Temple–Kato bounds from the top down for a hindered plane rotor

(a) A plane rotor has H = −d²/dθ² + V with V = cos 2θ + (1/10) cos 4θ, on 2π-periodic functions and in units of its rotational constant. E₀ < E₁ < … are its levels among states odd in θ. Starting from a crude lower bound on E₂, enclose E₁ and then E₀.
(b) As in (a), with V = cos 2θ + (1/2) cos 4θ.

Bounds are rounded outwards (lower ones down, upper ones up), and energy variances are rounded up. Gaps and percentages come from the rounded numbers as printed.

(a) Writing ψ = f(θ) sin θ turns H into −∇² + V on f, where ∇²f = f″ + 2f′ cot θ, with weight sin²θ, and V gains the constant 1. With c = cos θ ∈ [−1, 1] and the constant 1 included, V = 4c⁴/5 + 6c²/5 + 1/10.

Without V, level n is n(n + 2). Since
  V − 1/10 = 4c⁴/5 + 6c²/5 ≥ 0
min–max gives E₂ ≥ 8 + 1/10.

Write η for a state's mean energy and σ² for its variance. For χ = c − c³/6, (H − 4)χ = −2c⁷/15 + 3c⁵/5 − 13c³/20 + c/10. Averaging over the normalized measure, ⟨cⁿ⁺²⟩/⟨cⁿ⟩ = (n + 1)/(n + 4) and odd moments vanish, so ⟨c²⟩ = 1/4, ⟨c⁴⟩ = 1/8, ⟨c⁶⟩ = 5/64, ⟨c⁸⟩ = 7/128, ⟨c¹⁰⟩ = 21/512, ⟨c¹²⟩ = 33/1024 and ⟨c¹⁴⟩ = 429/16384. Then
  ‖χ‖² = ⟨c⁶/36 − c⁴/3 + c²⟩ = 5/2304 − 1/24 + 1/4 = 485/2304
  (χ, (H − 4)χ) = ⟨c¹⁰/45 − 7c⁸/30 + 17c⁶/24 − 2c⁴/3 + c²/10⟩ = 7/7680 − 49/3840 + 85/1536 − 1/12 + 1/40 = −19/1280
  ‖(H − 4)χ‖² = ⟨4c¹⁴/225 − 4c¹²/25 + 8c¹⁰/15 − 121c⁸/150 + 217c⁶/400 − 13c⁴/100 + c²/100⟩ = 143/307200 − 33/6400 + 7/320 − 847/19200 + 217/5120 − 13/800 + 1/400 = 523/307200
so η₁ = 4 + (−19/1280)/(485/2304) = 9529/2425 and σ₁² = (523/307200)/(485/2304) − (171/2425)² < 0.00312. As (H − E₁)(H − 81/10) ≥ 0, E₁ ≥ 9529/2425 − 0.00312/(81/10 − 9529/2425) > 3.928736.

Now E₁ ≥ 19/5 serves in Temple's inequality for the lowest level. For f = 1 − c²/5, Hf = −4c⁶/25 + 14c⁴/25 − 21c²/50 + 1/2. With the same moments,
  ‖f‖² = ⟨c⁴/25 − 2c²/5 + 1⟩ = 1/200 − 1/10 + 1 = 181/200
  (f, Hf) = ⟨4c⁸/125 − 34c⁶/125 + 161c⁴/250 − 13c²/25 + 1/2⟩ = 7/4000 − 17/800 + 161/2000 − 13/100 + 1/2 = 431/1000
  ‖Hf‖² = ⟨16c¹²/625 − 112c¹⁰/625 + 56c⁸/125 − 394c⁶/625 + 1841c⁴/2500 − 21c²/50 + 1/4⟩ = 33/40000 − 147/20000 + 49/2000 − 197/4000 + 1841/20000 − 21/200 + 1/4 = 8231/40000
so η = (431/1000)/(181/200) = 431/905 and σ² = (8231/40000)/(181/200) − (431/905)² < 0.000569. Thus E₀ ≥ 431/905 − 0.000569/(19/5 − 431/905) > 0.476071.

Since E₀ ≤ 431/905, also (H − 431/905)(H − E₁) ≥ 0, and χ gives Kato's E₁ ≤ 9529/2425 + 0.00312/(9529/2425 − 431/905) < 3.930389.

So 0.476071 ≤ E₀ ≤ 0.476244, a gap of 0.013% of the height above the bottom of the well (1.38). Numerically (uncertified) E₀ ≈ 0.4762200. On the same scale the lower bound misses it by 0.011%, and the upper by 0.0017%. The interval 3.928736 ≤ E₁ ≤ 3.930389, around the numerical 3.9292619, is 0.048% of the numerical spacing.

(b) With c = cos θ ∈ [−1, 1] and the constant 1 included, V = 4c⁴ − 2c² + 1/2.

Without V, level n is n(n + 2). Since
  V − 1/4 = 4c⁴ − 2c² + 1/4 = 4(c² − 1/4)² ≥ 0
min–max gives E₂ ≥ 8 + 1/4 = 33/4.

For χ = c − c³/5, (H − 4)χ = −4c⁷/5 + 22c⁵/5 − 43c³/10 + 7c/10. Averaging over the normalized measure, ⟨cⁿ⁺²⟩/⟨cⁿ⟩ = (n + 1)/(n + 4) and odd moments vanish, so ⟨c²⟩ = 1/4, ⟨c⁴⟩ = 1/8, ⟨c⁶⟩ = 5/64, ⟨c⁸⟩ = 7/128, ⟨c¹⁰⟩ = 21/512, ⟨c¹²⟩ = 33/1024 and ⟨c¹⁴⟩ = 429/16384. Then
  ‖χ‖² = ⟨c⁶/25 − 2c⁴/5 + c²⟩ = 1/320 − 1/20 + 1/4 = 13/64
  (χ, (H − 4)χ) = ⟨4c¹⁰/25 − 42c⁸/25 + 263c⁶/50 − 111c⁴/25 + 7c²/10⟩ = 21/3200 − 147/1600 + 263/640 − 111/200 + 7/40 = −87/1600
  ‖(H − 4)χ‖² = ⟨16c¹⁴/25 − 176c¹²/25 + 656c¹⁰/25 − 974c⁸/25 + 493c⁶/20 − 301c⁴/50 + 49c²/100⟩ = 429/25600 − 363/1600 + 861/800 − 3409/1600 + 493/256 − 301/400 + 49/400 = 801/25600
so η₁ = 4 + (−87/1600)/(13/64) = 1213/325 and σ₁² = (801/25600)/(13/64) − (87/325)² < 0.0824. As (H − E₁)(H − 33/4) ≥ 0, E₁ ≥ 1213/325 − 0.0824/(33/4 − 1213/325) > 3.7140.

Now E₁ ≥ 11/3 serves in Temple's inequality for the lowest level. For f = 1 − c²/5, Hf = −4c⁶/5 + 22c⁴/5 − 37c²/10 + 9/10. With the same moments,
  ‖f‖² = ⟨c⁴/25 − 2c²/5 + 1⟩ = 1/200 − 1/10 + 1 = 181/200
  (f, Hf) = ⟨4c⁸/25 − 42c⁶/25 + 257c⁴/50 − 97c²/25 + 9/10⟩ = 7/800 − 21/160 + 257/400 − 97/100 + 9/10 = 9/20
  ‖Hf‖² = ⟨16c¹²/25 − 176c¹⁰/25 + 632c⁸/25 − 34c⁶ + 2161c⁴/100 − 333c²/50 + 81/100⟩ = 33/1600 − 231/800 + 553/400 − 85/32 + 2161/800 − 333/200 + 81/100 = 487/1600
so η = (9/20)/(181/200) = 90/181 and σ² = (487/1600)/(181/200) − (90/181)² < 0.0891. Thus E₀ ≥ 90/181 − 0.0891/(11/3 − 90/181) > 0.4691.

Since E₀ ≤ 90/181, also (H − 90/181)(H − E₁) ≥ 0, and χ gives Kato's E₁ ≤ 1213/325 + 0.0824/(1213/325 − 90/181) < 3.7578.

So 0.4691 ≤ E₀ ≤ 0.4973, a gap of 2.3% of the height above the bottom of the well (1.24). Numerically (uncertified) E₀ ≈ 0.49039. On the same scale the lower bound misses it by 1.7%, and the upper by 0.56%. The interval 3.7140 ≤ E₁ ≤ 3.7578, around the numerical 3.72799, is 1.4% of the numerical spacing.